Barta bounds for the 4dσ level of LiHe⁴⁺ at R = 8

An electron in ℝ³ has H = −½Δ − 3/r_A − 2/r_B in atomic units, with A and B fixed 8 apart. With ξ = (r_A+r_B)/8 and η = (r_B−r_A)/8, 4dσ is f(ξ)g(η), where f has one node and g has 2 nodes. We enclose its energy E without any integral.

Bounds are rounded outwards (lower ones down, upper ones up). Gaps come from the printed bounds.

For E = −(1/32)p², 2r_Ar_B(H−E) acts on fg as the sum of
X = −(ξ²−1)∂² − 2ξ∂ + p²(ξ²−1) − 40ξ and Y = −(1−η²)∂² + 2η∂ + p²(1−η²) − 8η.
X's second eigenvalue α and Y's third β grow with p and cancel at 4dσ, so α + β ≥ 0 at some p proves E ≥ −(1/32)p². Barta's inequality, applied between the nodes, keeps them within the ranges of Xf/f and Yg/g for trial functions with the right numbers of nodes. These ratios have poles unless Xf and Yg vanish at the nodes.

From below, take p = 4.895, t = (ξ−1)/(ξ+1) in [0,1), and f = (ξ+1)^(3.086) e^(−4.895ξ)h(t). Then Xf/f has the term (9.79×4.086 − 40)ξ ≥ 0.00194, and the rest is −33.2979 − 9.5234t − [t(1−t)²h″ + (1 − 15.408t − 5.172t²)h′]/h. Put h = (t−0.0651)exp(∫v dt) with v ≈ 0.2195, which makes Xf vanish at 0.0651. That makes the rest
−18.1565 − 0.1680t + 0.7926t² − 0.0482t³,
whose turning and end values are −18.1565 at t = 0, −18.1654 at 0.11 and −17.5800 at 1. Adding the ξ term's 0.00194, α ≥ −18.164.
Put g = (η+0.723)(η−0.888)exp(∫v dη) with v = ℓ + (η+0.723)(η−0.888)(−1.342), where ℓ ≈ 1.1132 + 2.7764η has the least degree that makes Yg vanish at −0.723 and 0.888. Then Yg/g = 23.9610 − 8η − 23.9610η² − (1−η²)(6.8979 + 9.1566η + 3.6868η² − 8.0463η³ + 1.8010η⁴) + 2η(1.9748 + 2.9979η − 1.342η²) − (−2.1001 − 10.7372η − 11.5486η² + 5.368η³), the last bracket coming from differentiating the factor (η+0.723)(η−0.888). That is
19.1633 − 2.4698η − 3.2056η² + 9.1509η³ + 1.8858η⁴ − 8.0463η⁵ + 1.8010η⁶,
whose turning and end values are 21.0096 at η = −1, 18.1736 at −0.74, 19.4630 at −0.21, 18.1653 at 0.50, 18.4651 at 0.87 and 18.2793 at 1. So β ≥ 18.165, α + β ≥ 0.001, and E ≥ −(1/32)(4.895)² ≥ −0.7488. Here and below, coefficients are shown rounded, but each step and value uses the exact ones.

From above, take p = 4.858, and f = (ξ+1)^(3.1169) e^(−4.858ξ)h(t). Then Xf/f has the term (9.716×4.1169 − 40)ξ ≤ −0.0001996, and the rest is −33.4007 − 9.7151t − [t(1−t)²h″ + (1 − 15.1982t − 5.2338t²)h′]/h. Put h = (t−0.06582)exp(∫v dt) with v ≈ 0.2004, which makes Xf vanish at 0.06582. That makes the rest
−18.4081 − 0.7009t + 0.7283t² − 0.0402t³,
whose turning and end values are −18.4081 at t = 0, −18.5815 at 0.50 and −18.4209 at 1. Adding the ξ term's −0.0001996, α ≤ −18.408.
Put g = (η+0.5011)(η−0.8865)exp(∫v dη) with v = ℓ + (η+0.5011)(η−0.8865)(−1.3625), where ℓ ≈ 1.2678 + 2.4272η has the least degree that makes Yg vanish at −0.5011 and 0.8865. Then Yg/g = 23.6002 − 8η − 23.6002η² − (1−η²)(6.4608 + 8.3350η + 3.6121η² − 8.0451η³ + 1.8564η⁴) + 2η(1.8731 + 2.9523η − 1.3625η²) − (−1.2521 − 12.3923η − 10.7591η² + 5.45η³)
= 18.3915 − 0.1966η − 4.0876η² + 8.2051η³ + 1.7557η⁴ − 8.0451η⁵ + 1.8564η⁶,
whose turning and end values are 17.9525 at η = −1, 15.5542 at −0.78, 18.3937 at −0.02, 18.1541 at 0.40, 18.3903 at 0.78 and 17.8794 at 1. So β ≤ 18.394, α + β ≤ −0.014, and E ≤ −(1/32)(4.858)² ≤ −0.7375.

At p = 4.895, α's floor −18.164 becomes −49.03 with the node 0.0651 at 0.0551 and −21.44 with the node 0.0651 at 0.0751. At p = 4.895, β's floor 18.165 becomes 18.07 with the node −0.723 at −0.773, 17.34 with the node −0.723 at −0.673, 9.73 with the node 0.888 at 0.838, 3.75 with the node 0.888 at 0.938 and 16.40 without the coefficient −1.342. Without (ξ+1)^(3.086), Xf/f would fall like −30.21ξ and give no bound.

Tuning p, the nodes and the polynomials in the two exponents, of the listed degrees in t and η, gives these bounds on E. It starts from a fit to the finite-difference results below. The slack is how far the floors lie under α and β at the true p.
degrees | lower | upper | gap/(−E) | slack under α, β | time
1, 2 | −0.779 | −0.686 | 12% | 0.008, 2 | 0.2 s
1, 3 | −0.749 | −0.737 | 1.6% | 0.008, 0.2 | 0.1 s
2, 4 | −0.7456 | −0.7413 | 0.58% | 0.001, 0.06 | 0.2 s
2, 5 | −0.7457 | −0.7434 | 0.31% | 0.001, 0.06 | 0.3 s
3, 6 | −0.74449 | −0.74412 | 0.050% | 3×10⁻⁶, 0.01 | 0.1 s
4, 8 | −0.74434 | −0.74421 | 0.017% | <10⁻⁶, 0.003 | 0.2 s
5, 10 | −0.744287 | −0.744255 | 0.0043% | <10⁻⁶, 0.0008 | 0.3 s

Finite differences, uncertified, give E ≈ −0.744269 and α = −β ≈ −18.29, with f vanishing at t ≈ 0.065 and g vanishing at η ≈ −0.656 and 0.888.